The occupation of 4b₁ in SnF₂ from energy bounds alone

SnF₂ lies in the yz plane, with z pointing from Sn along the bisector of its two equal bonds. It has Sn–F = 1.96 Å and ∠FSnF = 96°. Ĥ is the Coulomb Hamiltonian of 10 electrons (30 more are frozen) in 9 orbitals: 8a₁² 3b₁² 2a₂² 6b₂² 9a₁² of Hartree–Fock (RHF) in def2-TZVP (whose core potential replaces a further 28 electrons, not counted in the labels), and the span of their 4 most occupied MP2 natural virtuals. Its rounded integrals define a finite-basis problem, not the continuum one. Energies are in mEh, with totals counted from E(RHF) = −412.405 Eh. The Fock levels are 8a₁ −603, 3b₁ −597, 2a₂ −584, 6b₂ −577, 9a₁ −420, 4b₁ 514, 7b₂ 680, 10a₁ 815 and 3a₂ 1245. Percentages are uncertified weights of vectors in excitations i → a of the RHF determinant (only the largest are listed).

ψ is the lowest of 1368 ¹A₁ states (in C₂v), and A is the occupation of 4b₁, the number of electrons in that orbital. Operators are projected on these states. Enclose ⟨A⟩ in ψ from the concavity of the lowest energy of Ĥ + λA, using a sharp floor under the second level and these trial states, found anew at each λ in fixed orbitals: configuration interaction truncated by excitation rank. Bounds are rounded outwards. Widths are taken from the printed bounds; other table entries, intermediate steps and diagnostics use unrounded values.

As exceptions, the worked example's bounds on ⟨A⟩, its δ, each λ* and ratios quoted in the text come from the printed numbers. The Ritz bound U is rounded up, and Temple's L down.

The RHF value is 0. A's spectrum lies between A₋ = 0 and A₊ = 2. With ψ as a trial state, the lowest ¹A₁ level of Ĥ + λA obeys E₀(λ) ≤ E₀(0) + λ⟨A⟩. So ⟨A⟩ is enclosed by a Ritz bound U ≥ E₀(0) and Temple's L = E − σ²/(β − E) ≤ E₀(±λ), where E and σ are a trial state's mean energy and spread. β is the second level (at λ = 0, 74% 3b₁ → 4b₁) rounded down, and is proved by an untimed Cholesky factorization after lifting the lowest state. λ is in mEh.

CISDT (276 functions) has U = −74.66. At λ = 2000, L = −57.152 − 69.022²/(872 + 57.152) ≈ −62.28, so ⟨A⟩ ≥ (−62.28 + 74.66)/2000 ≈ 0.006. At λ = −200, L = −79.307 − 93.590²/(530 + 79.307) ≈ −93.69, so ⟨A⟩ ≤ (−74.66 + 93.69)/200 ≈ 0.096.
λ | E | σ | β | L | ⟨A⟩
−1000 | −682.92 | 226 | −696 | none | –
−500 | −91.75 | 110 | 206 | −132.43 | ≤ 0.116
−200 | −79.31 | 93.6 | 530 | −93.69 | ≤ 0.096
−100 | −76.79 | 90.6 | 626 | −88.47 | ≤ 0.139
−50 | −75.69 | 89.3 | 671 | −86.37 | ≤ 0.235
0 | −74.67 | 88.1 | 714 | −84.51 | –
500 | −67.31 | 79.8 | 851 | −74.25 | ≥ 0.000
1000 | −62.74 | 74.9 | 862 | −68.81 | ≥ 0.005
2000 | −57.15 | 69.0 | 872 | −62.28 | ≥ 0.006
5000 | −49.90 | 61.8 | 882 | −54.01 | ≥ 0.004
10000 | −45.76 | 57.9 | 887 | −49.35 | ≥ 0.002

Summed over excited states, the uncertified curvature −E₀″(0) is χ = 2×0.0414²/790 (74% 3b₁ → 4b₁) + 2×0.0394²/1807 (13% 8a₁² → 4b₁²) + 2×0.0613²/1928 (16% 8a₁² → 7b₂²) + 2×0.0430²/2075 (17% 8a₁ 6b₂ → 7b₂ 10a₁) + … ≈ 3.11×10⁻⁵. If the uncertainty δ = U − L(0) = 9.85 and χ stayed constant, ±λ would give a width of 2δ/λ + χλ, which is least, 0.050, at λ* = √(19.70/(3.11×10⁻⁵)) ≈ 800. At the two best λ, though, E − L is 5.1 and 14. Of the actual 0.090, rounding aside, about 72% comes from the errors of L, 18% from curvature and the rest from the error of U. Upper bounds E cannot replace L: doing so at λ = ±50 would claim [0.01900, 0.02043], and miss the true 0.02097.

For each trial space, trying round λ in a range set by λ*, the excitation gap and A's spread, and with the width in units of 0.0210, the distance from RHF's 0 to the uncertified true 0.0210:
trial | dimension | ms each | δ | λ* | best λ tried | lower | upper | width
RHF | 1 | <0.1 | 270 | 4200 | 10000, −200 | A₋ | 1.8 | 86
CISD | 66 | 0.6 | 15 | 980 | 2000, −200 | 0.00 | 0.14 | 6.7
CISDT | 276 | 4 | 9.8 | 800 | 2000, −200 | 0.006 | 0.096 | 4.3
CISDTQ | 717 | 39 | 0.32 | 140 | 200, −100 | 0.0171 | 0.0267 | 0.46
CISDTQ5 | 1116 | 160 | 0.11 | 84 | ±100 | 0.0186 | 0.0241 | 0.26
CISDTQ56 | 1322 | 250 | 0.0013 | 9.1 | ±10 | 0.02068 | 0.02127 | 0.028

From CISDT to CISDTQ56, δ shrinks 7500-fold and the width 150-fold. The largest changes of occupation from RHF are 3b₁ −0.016, 2a₂ −0.018, 6b₂ −0.015, 4b₁ +0.021 and 10a₁ +0.017 (uncertified).

Varying ∠FSnF, with new orbitals, CISDTQ56 gives:
∠FSnF | RHF value | β − U | δ | λ | lower | upper
90° | 0 | 792 | 0.0013 | ±10 | 0.02065 | 0.02123
96° | 0 | 790 | 0.0013 | ±10 | 0.02068 | 0.02127
120° | 0 | 750 | 0.0017 | ±10 | 0.02160 | 0.02229
140° | 0 | 696 | 0.0023 | ±10 | 0.02327 | 0.02414
160° | 0 | 589 | 0.0035 | ±10 | 0.0253 | 0.0266